Blume–Capel model on the Shastry–Sutherland lattice, with J₁, J₂, J₃, J₅, h and D

The infinite Shastry–Sutherland lattice has sites (1,−2), (−2,−1), (2,1), (−1,2), repeated with periods (6,0) and (0,6), with metric R² = x² + y². Each site has a spin S = 0 or ±1, and H = Σ J SᵢSⱼ + Σ D Sᵢ² − Σ h Sᵢ, counting each pair once, with couplings labelled by symmetry class.

class | R² | example | pairs per site
1 | 8 | (4,−1) to (2,1) | 1/2
2 | 10 | (2,1) to (−1,2) | 2
3 | 20 | (−2,−1) to (2,1) | 1
5 | 34 | (1,−2) to (−4,1) | 2

Bound the ground-state energy per site, E₀, for (J₁, J₂, J₃, J₅, h, D) = (6, −2, 3, 3, 10, 2), (12, −2, −2, −1, 5, −1) and (−20, 18, 11, 8, 62, 35).

With spatial averages M = ⟨S⟩, Q = ⟨S²⟩ and C = ⟨SᵢSⱼ⟩, the energy per site is E = (1/2)J₁C₁ + 2J₂C₂ + J₃C₃ + 2J₅C₅ − hM + DQ. An inequality that holds in every state of a small cluster can be averaged over all the cluster's symmetry images. That makes it a linear constraint on these moments in any configuration, periodic or not. Below, a, b, c, … are the values on a cluster's sites, in order, and brackets give the classes of their pairs. Each step adds a constraint that the last optimum violates, and minimizes E again. The steps were picked from a wider search, with the final certificate known.

For (6, −2, 3, 3, 10, 2), E = −10M + 2Q + 3C₁ − 4C₂ + 3C₃ + 6C₅. Term by term, E ≥ −26 at the moments (M, Q, C₁, C₂, C₃, C₅) = (1, 0, −1, 1, −1, −1).
On the site a (2,1), the integer N = a has ⟨N⟩ = M and ⟨N²⟩ = Q, so N(N−1) ≥ 0 gives L₁ = −M + Q ≥ 0. It was −1 at the last optimum; now linear programming gives E ≥ −24 at (1, 1, −1, 1, −1, −1).
On (1,−2), (−4,1) [in class 5], (a+b)(a+b−1) ≥ 0 gives L₂ = −M + Q + C₅ ≥ 0. It was −1; now E ≥ −18 at (1, 1, −1, 1, −1, 0).
On (−2,−1), (2,1) [in class 3], (a+b)(a+b−1) ≥ 0 gives L₃ = −M + Q + C₃ ≥ 0. It was −1; now E ≥ −15 at (1, 1, −1, 1, 0, 0).
On (4,−1), (2,1) [in class 1], (a+b)(a+b−1) ≥ 0 gives L₄ = −M + Q + C₁ ≥ 0. It was −1; now E ≥ −14 at (0, 1, −1, 1, −1, −1).
On the triangle a (4,−1), b (−1,2), c (1,4) [bc in class 1; ab, ac in 5], (a+b+c)(a+b+c−1) ≥ 0 gives L₅ = −3M + 3Q + 2C₁ + 4C₅ ≥ 0. It was −3; now E ≥ −12 at (1, 1, 0, 1, 0, 0).
On the sites of L₃, −a − b + ab ≥ −1 in all 3² states, so L₆ = 1 − 2M + C₃ ≥ 0. It was −1; now E ≥ −19/2 at (0, 1, −1, 1, −1, −1/4).
On (1,−2), (2,1), (−1,2) [ab, bc in 2; ac in 3], −ab + ac − bc ≥ −1 in all 3³ states, so L₇ = 1 − 2C₂ + C₃ ≥ 0. It was −2; now E ≥ −9 at (1, 1, 0, 1, 1, 0).
On the sites of L₂, −a − b + ab ≥ −1 in all 3² states, so L₈ = 1 − 2M + C₅ ≥ 0. It was −1; now E ≥ −7 at (3/7, 1, −4/7, 3/7, −1/7, −1/7).
On the sites of L₄, −a − b + ab ≥ −1 in all 3² states, so L₉ = 1 − 2M + C₁ ≥ 0. It was −3/7; now E ≥ −20/3 at (1/3, 1, −1/3, 1/3, −1/3, −1/3).
The certificate is E + 20/3 = (10/9)L₅ + L₆ + 2L₇ + (14/9)L₈ + (7/9)L₉ + (4/3)(1 − Q), in which no term is negative. From above, a search of periodic cells suggests S = −1 where y ≡ 1, 2 mod 9; otherwise S = +1 (12-site cell). Per cell SᵢSⱼ sums to −2 over 6, 8 over 24, −4 over 12 and −8 over 24 pairs, which matches the optimum, so E₀ = −20/3.
Relative to the ordering energy (a uniformly random configuration’s energy minus this one’s), 4/3 + 20/3 = 8, the gap went 242%, 217%, 142%, 104%, 92%, 67%, 35%, 29%, 4.2%, 0, and dropping one constraint reopens it to 42% (L₅), 4.2% (L₆), 35% (L₇), 12% (L₈) or 4.2% (L₉). For general couplings the multipliers are (J₁ + 2J₂ + 2J₃ + 4J₅ − h)/9 on L₅, J₂ + J₃ on L₆, −J₂ on L₇, (2J₅ + 4h − 4J₁ − 8J₂ − 8J₃)/9 on L₈, (5J₁ − 8J₂ − 8J₃ − 16J₅ + 4h)/18 on L₉ and (J₁ + 2J₂ + 2J₃ + 4J₅ − h − 3D)/3 on (1 − Q). Varying h alone, the proof holds for 13/2 ≤ h ≤ 14.

For (12, −2, −2, −1, 5, −1), E = −5M − Q + 6C₁ − 4C₂ − 2C₃ − 2C₅. With L₁ to L₉, E ≥ −15 at (0, 1, −1, 1, 1, 1).
On (2,1), (−1,2), (1,4) [bc in 1; ab, ac in 2], (b+c−a)(b+c−a−1) ≥ 0 gives L₁₀ = −M + 3Q + 2C₁ − 4C₂ ≥ 0. It was −3; now E ≥ −12 at (0, 1, −1, 1/4, 1, 1).
On the sites of L₅, (b+c−a)(b+c−a−1) ≥ 0 gives L₁₁ = −M + 3Q + 2C₁ − 4C₅ ≥ 0. It was −3; now E ≥ −21/2 at (0, 1, −1, 1/4, 1, 1/4).
On the sites of L₁₀, (2b+2c−a)(2b+2c−a−1) ≥ 0 gives L₁₂ = −3M + 9Q + 8C₁ − 8C₂ ≥ 0. It was −1; now E ≥ −71/7 at (1/7, 1, −5/7, 5/14, 1, 5/14).
On the sites of L₁₀, −ab − ac + bc ≥ −1 in all 3³ states, so L₁₃ = 1 + C₁ − 2C₂ ≥ 0. It was −3/7; now E ≥ −19/2 at (0, 1, −1, 0, 1, 1/4).
On (−2,−1), (2,1), (1,4) [bc in 2; ab in 3; ac in 5], −ab − ac + bc ≥ −1 in all 3³ states, so L₁₄ = 1 + C₂ − C₃ − C₅ ≥ 0. It was −1/4; now E ≥ −9 at (0, 1, −1, 0, 1, 0).
The certificate is E + 9 = (5/2)L₉ + 3L₁₃ + 2L₁₄ + (1 − Q) + (1/2)(1 + C₁). Take S = −1 where 3x + y ≡ 1, 11 mod 12; otherwise S = +1 (8-site cell). Per cell SᵢSⱼ sums to −4 over 4, 0 over 16, 8 over 8 and 0 over 16 pairs, which matches the optimum, so E₀ = −9.
Relative to the ordering energy, −2/3 + 9 = 25/3, the gap went 72%, 36%, 18%, 14%, 6.0%, 0, and dropping one constraint reopens it to 17% (L₉), 14% (L₁₃) or 6.0% (L₁₄). For general couplings the multipliers are h/2 on L₉, −J₂ − J₅ on L₁₃, −2J₅ on L₁₄, −D on (1 − Q), (J₁ + 2J₂ + 2J₅ − h)/2 on (1 + C₁) and 2J₅ − J₃ on (1 − C₃). Varying h alone, the proof holds for 0 ≤ h ≤ 6. Above 6 the structure is beaten by S = +1 everywhere, with moments (1, 1, 1, 1, 1, 1).

For (−20, 18, 11, 8, 62, 35), E = −62M + 35Q − 10C₁ + 36C₂ + 11C₃ + 16C₅. With L₁ to L₁₄, E ≥ −119/2 at (1/2, 1/2, 1, −1, 0, 0).
On (2,1), (−1,2) [in class 2], (a+b)(a+b−1) ≥ 0 gives L₁₅ = −M + Q + C₂ ≥ 0. It was −1; now E ≥ −38 at (0, 1, 1, −1, −1, −1).
On the sites of L₇, −3a − 5b − 3c + a² + 3b² + c² + 4ab + 2ac + 4bc ≥ −2 in all 3³ states, so L₁₆ = 2 − 11M + 5Q + 8C₂ + 2C₃ ≥ 0. It was −3; now E ≥ −49/2 at (0, 1, 1, −5/8, −1, −1).
On the sites of L₁₄, −a − b − 2c + 2c² + ab + 2ac + 2bc ≥ −1 in all 3³ states, so L₁₇ = 1 − 4M + 2Q + 2C₂ + C₃ + 2C₅ ≥ 0. It was −5/4; now E ≥ −163/8 at (1/8, 3/8, 1, −1/4, −1/4, −1/4).
On the sites of L₄, (a−b)(a−b−1) ≥ 0 gives L₁₈ = Q − C₁ ≥ 0. It was −5/8; now E ≥ −128/7 at (1/7, 1, 1, −6/7, 5/7, −5/7).
On the sites of L₁₅, −a − b + ab ≥ −1 in all 3² states, so L₁₉ = 1 − 2M + C₂ ≥ 0. It was −1/7; now E ≥ −35/2 at (0, 1, 1, −1, 1/2, −3/4).
On (4,−1), (2,1), (−1,2) [ab in 1; bc in 2; ac in 5], (3b+c−2a)(3b+c−2a−1) ≥ 0 gives L₂₀ = −M + 7Q − 6C₁ + 3C₂ − 2C₅ ≥ 0. It was −1/2; now E ≥ −69/4 at (1/4, 3/4, 3/4, −1/2, 1/2, −1/2).
The certificate is E + 69/4 = (5/4)L₁₅ + (5/4)L₁₆ + (17/2)L₁₇ + 7L₁₈ + (25/4)L₁₉ + (1/2)L₂₀. Take S = −1 where x + y ≡ 3 mod 12; S = 0 for 9; otherwise S = +1 (8-site cell). Per cell SᵢSⱼ sums to 3 over 4, −8 over 16, 4 over 8 and −8 over 16 pairs, which matches the optimum, so E₀ = −69/4.
Relative to the ordering energy, 70/3 + 69/4 = 487/12, the gap went 104%, 51%, 18%, 7.7%, 2.6%, 0.62%, 0, and dropping one constraint reopens it to 3.5% (L₁₆), 18% (L₁₇), 1.4% (L₁₉) or 0.62% (L₂₀). Dropping just L₁₅ or L₁₈ costs nothing. As C₃ = 1/2 − (5/2)L₁₅ + (1/2)L₁₆ − (3/2)L₁₉, any configuration within ε of E₀ has 1/2 − 2ε ≤ C₃ ≤ 1/2 + (2/5)ε.

The searches whose results were kept took 0.4 s.